Three spin-½ fermions in a row of four wells, in one dimension

Three spin-½ fermions (ħ = m = 1) move in the continuum on the whole line, in the potential v(x) = −4 exp(−(x + 4.5)²) − 4 exp(−(x + 1.5)²) − 4 exp(−(x − 1.5)²) − 4 exp(−(x − 4.5)²). They have the softened dipolar repulsion w(r) = 2/(r² + 0.5625)^(3/2). E is the lowest doublet, and E′ the lowest quartet.

Bounds, including those on v, orbital energies and Onsager's cost, are rounded outwards (lower ones down, upper ones up). Gaps come from the printed numbers.

Cutting the line at ±8 with Neumann conditions can only lower E, and v ≥ −0.001 outside. With one, two or three particles out there, their repulsion dropped and the rest bounded as below, the energy is at least −5.620 − 0.001 = −5.621, −2.838 − 2 × 0.001 = −2.840 or −3 × 0.001 = −0.003. So a lower bound for |x| < 8 holds on the whole line, up to −5.621.

Inside the cuts, orbitals 1 to 4 have energies of at least −2.8373, −2.8061, −2.7690, −2.7417. Dropping w gives E ≥ −2 × 2.8373 − 2.8061 = −8.4807.

Onsager: w is positive definite, so the three particles with countercharges 0.4, 0.5, 0.5 and 0.4 at −4.5, −1.5, 1.5 and 4.5 have energy ≥ 0, self-terms included. In place of their repulsion, v gains 0.4w(|x + 4.5|) + 0.5w(|x + 1.5|) + 0.5w(|x − 1.5|) + 0.4w(|x − 4.5|), at a cost of ½(3 + 0.4² + 0.5² + 0.5² + 0.4²)w(0) + 0.65w(3) + 0.4w(6) + 0.16w(9) ≤ 9.103. The new levels inside the cuts give E ≥ −2 × 1.476 − 1.474 − 9.103 = −13.529, worse than dropping w.

A preliminary trial state gives E ≤ −8.29. Bazley's inequality w ≥ P[P(w + c)⁻¹P]⁻¹P − c holds for any projection P and shift c > 0. If P keeps the orbital products with energy under the cutoff −8.29 + 3c, all others stay at or above −8.29, and a finite matrix gives the bound. Projected singly, the pairs in the orbitals (1,1,2), even or odd under exchange, would trade means for harmonic means:
pair | number | ⟨w⟩ | 1/⟨1/(w + 0.5)⟩ − 0.5
(1,1) even | 1 | 0.935 | 0.252
(1,2) odd | 1.5 | 0.609 − 0.569 ≈ 0.040 | 0.033
(1,2) even | 0.5 | 0.609 + 0.569 ≈ 1.178 | 0.340
First order is about −8.4807 + 0.935 + 1.5 × 0.040 + 0.5 × 1.178 ≈ −6.897. The cutoff −6.79 keeps 21 doublets and gives −8.301. The best trial state's main configurations in the first eight orbitals have these uncertified weights.
orbitals | energy | in that matrix's lowest state | in the best trial state
(1,1,2) | −2 × 2.8373 − 2.8061 = −8.4807 | 0.3060 | 0.2979
(1,2,3) | −2.8373 − 2.8061 − 2.7690 = −8.4124 | 0.2454 | 0.2510
(2,3,3) | −2.8061 − 2 × 2.7690 = −8.3441 | 0.1567 | 0.1561
(1,3,4) | −2.8373 − 2.7690 − 2.7417 = −8.3480 | 0.1342 | 0.1341
(1,1,4) | −2 × 2.8373 − 2.7417 = −8.4163 | 0.0938 | 0.0947
(3,3,4) | −2 × 2.7690 − 2.7417 = −8.2797 | 0.0423 | 0.0448
(2,4,4) | −2.8061 − 2 × 2.7417 = −8.2895 | 0.0144 | 0.0125
all others | – | 0.0072 | 0.0089

Rayleigh–Ritz with walls at ±8 gives upper bounds, and gaps are relative to w's effect, 0.188.
c | cutoff | Neumann states | lower | upper | gap | time
0.5 | −6.79 | 21 | −8.301 | −8.285 | 8.5% | 50 ms
1 | −5.29 | 116 | −8.2940 | −8.2913 | 1.4% | 70 ms
2 | −2.29 | 466 | −8.29251 | −8.29236 | 0.080% | 0.19 s
3 | 0.71 | 1125 | −8.292441 | −8.292405 | 0.019% | 1.0 s
At the fixed cutoff −2.29, c = 0.1 gives −8.292917, c = 1 gives −8.292564, c = 2 gives −8.292501 and c = 2.2 gives only the omitted states' −2.29 − 3 × 2.2 = −8.89. Altogether −8.292441 ≤ E ≤ −8.292405.

The same method encloses the other state.
state | bound without w (inside the cuts) | main orbitals and weight | lower | upper | minus E
lowest quartet | −8.4124 | (1,2,3), 86% | −8.291750 | −8.291729 | [0.000655, 0.000712]

Other repulsions give:
w | E | E′ − E
0.2/(r² + 0.5625)^(3/2) | [−8.41304, −8.41287] | [0.01484, 0.01504]
0.5/(r² + 0.5625)^(3/2) | [−8.38373, −8.38358] | [0.00545, 0.00564]
1/(r² + 0.5625)^(3/2) | [−8.34977, −8.34964] | [0.00210, 0.00230]
3/(r² + 0.5625)^(3/2) | [−8.24024, −8.24005] | [0.00015, 0.00043]